The vertical singlet–triplet gap of HNS, by partitioning

HNS lies in the yz plane, with z pointing from N to S and H on the +y side. It has N–H = 1.02 Å, N–S = 1.57 Å and ∠HNS = 127°. Ĥ is the Coulomb Hamiltonian of 12 electrons (12 more are frozen) in 9 orbitals: 6a′² 7a′² 8a′² 9a′² 2a″² 10a′¹ 3a″¹ of Hartree–Fock (ROHF) in cc-pVDZ, and the 2 virtual combinations closest to the STO-3G space. Its rounded integrals define a finite-basis problem, not the continuum one. Energies are in mEh, with totals counted from E(ROHF) = −452.490 Eh. The spin-averaged Fock levels are 6a′ −1201 (59% on N), 7a′ −864 (48% on S), 8a′ −619 (49% on S), 9a′ −501 (67% on N), 2a″ −468 (75% on S), 10a′ −172 (78% on S), 3a″ −136 (75% on N), 11a′ 434 (47% on S) and 12a′ 618. Percentages are uncertified weights of orbitals on atoms and, below, of vectors in excitations i → a of the ROHF determinant (only the largest are listed). The active orbitals are then relaxed to minimize the mean energy of the two states below (CASSCF), and keep their names.

Bound G = E(triplet) − E(singlet) between the lowest states of each spin in these orbitals (labels in Cs), from growing sets of perturbatively selected configurations. Bounds are rounded outwards. Widths are taken from the printed bounds; other table entries, intermediate steps and diagnostics use unrounded values.

As an exception, the bounds on G come from the printed bounds on the two energies. The Ritz bound U is rounded up.

Each set starts from the heaviest configuration in its spin's lowest state, as found by an untimed diagonalization. The kept configurations give a Ritz bound U, with residual r. Replacing Ĥ's block among the others by anything smaller gives a lower bound, as a small Schur complement. Two choices are a flat floor q, and a scaled diagonal U + κ(D − U), with D each configuration's mean energy. The best q and κ are found from that whole block, and proved by Cholesky factorizations. For small r, the scaled bound is usually about U − e₂/κ, where e₂ = Σr²/(D − U) is the second-order correction.

The singlet (1316 ¹A′ states) starts from 3a″ → 10a′. Left outside is a state that is 75% 10a′ → 3a″, too low for a useful κ. With a residual norm of 453.48 and q = 9, the flat bound is 43.86 − √(34.86² + 453.48²) ≈ −411.0.
kept | ms | U | ‖r‖ | q | flat bound | e₂ | κ | scaled bound | state that limits κ
1 | 450 | 78.8 | 453 | 9 | −411.0 | – | – | – | 75% 10a′ → 3a″
6 | 860 | −28.0 | 336 | 217 | −275.0 | 64.3 | 0.49 | −149.7 | 46% 9a′ → 3a″
24 | 930 | −53.1 | 265 | 291 | −204.5 | 35.7 | 0.54 | −116.0 | 24% 8a′ → 3a″
88 | 960 | −78.2 | 162 | 394 | −149.6 | 11.1 | 0.59 | −98.4 | 22% 3a″ → 11a′
242 | 950 | −87.8 | 76.0 | 740 | −96.7 | 1.98 | 0.62 | −91.5 | 15% 8a′ 10a′ → 3a″ 12a′
593 | 2100 | −89.62 | 32.3 | 772 | −90.98 | 0.304 | 0.70 | −90.09 | 15% 7a′ 2a″² 10a′ → 3a″ 11a′ 12a′²
With 242 kept, the scaled bound is 1.5 under the uncertified −89.951, and the flat one 6.7. Plain U − e₂ is no bound: with 24 kept it gives −88.8, above that −89.951.

The triplet (1722 ³A″ states) starts from ROHF's occupations. Its largest second-order terms are 11.0 (9a′ 2a″ → 10a′ 3a″), 7.06 (9a′ 2a″ → 3a″ 11a′) and 4.27 (8a′ 9a′ → 10a′ 11a′). With a residual norm of 362.06 and q = 53, the flat bound is 27.98 − √(25.02² + 362.06²) ≈ −335.0.
kept | ms | U | ‖r‖ | q | flat bound | e₂ | κ | scaled bound | state that limits κ
1 | 2500 | 3.0 | 362 | 53 | −335.0 | 94.8 | 0.17 | −249.4 | 54% 9a′ → 10a′
8 | 2700 | −15.3 | 323 | 88 | −300.2 | 62.9 | 0.33 | −165.1 | 61% 9a′ → 10a′
30 | 2600 | −33.5 | 288 | 209 | −231.8 | 45.7 | 0.52 | −115.8 | 38% 10a′ → 11a′
107 | 2500 | −66.1 | 149 | 396 | −122.1 | 11.0 | 0.57 | −86.6 | 34% 10a′ → 12a′
307 | 2300 | −75.3 | 83.8 | 447 | −93.2 | 2.46 | 0.62 | −79.8 | 23% 2a″ 3a″ → 10a′ 11a′
775 | 4100 | −77.62 | 35.2 | 907 | −79.02 | 0.400 | 0.68 | −78.25 | 17% 7a′ 2a″ 10a′ → 3a″ 12a′²
With 307 kept, the scaled bound is 1.8 under the uncertified −78.042, and the flat one 15. Plain U − e₂ is no bound: with 107 kept it gives −77.1, above that −78.042. Ignoring the signs outside the kept 307, as Gershgorin's discs do, would cut κ from 0.62 to −0.64.

Factorizations show that no other symmetry of either spin in this space falls below its bound. Row by row, with the better lower bound, G lies in [−328.2, 414.0], [−137.1, 134.4], [−62.7, 82.5], [−8.4, 32.3], [8.0, 16.2] and [11.37, 12.47]. The last is [0.309, 0.340] eV, with a width of 9.2% of the uncertified |G| = 11.91 mEh. In this space the singlet is lower, as row 5 is the first to show, although the starting configurations, 75.8 apart, have the opposite order.

Varying ∠HNS, with new orbitals and about 45% kept:
∠HNS | singlet | energy | triplet | energy | G
90° | ¹A′, 75% 3a″ → 10a′ | [−88.11, −87.69] | ³A″, 92% ROHF's occupations | [−60.41, −59.79] | [27.28, 28.32]
110° | ¹A′, 76% 3a″ → 10a′ | [−100.15, −99.72] | ³A″, 90% ROHF's occupations | [−75.92, −75.34] | [23.80, 24.81]
127° | ¹A′, 77% 3a″ → 10a′ | [−90.09, −89.62] | ³A″, 89% ROHF's occupations | [−78.25, −77.62] | [11.37, 12.47]
150° | ¹A′, 82% 3a″ → 10a′ | [−59.85, −59.46] | ³A″, 92% ROHF's occupations | [−70.62, −70.17] | [−11.16, −10.32]
170° | ¹A′, 74% 3a″ → 10a′ | [−35.58, −35.40] | ³A″, 94% ROHF's occupations | [−62.36, −62.11] | [−26.96, −26.53]

So G falls at each step from 90° to 170°, and it has opposite signs at 127° and 150°.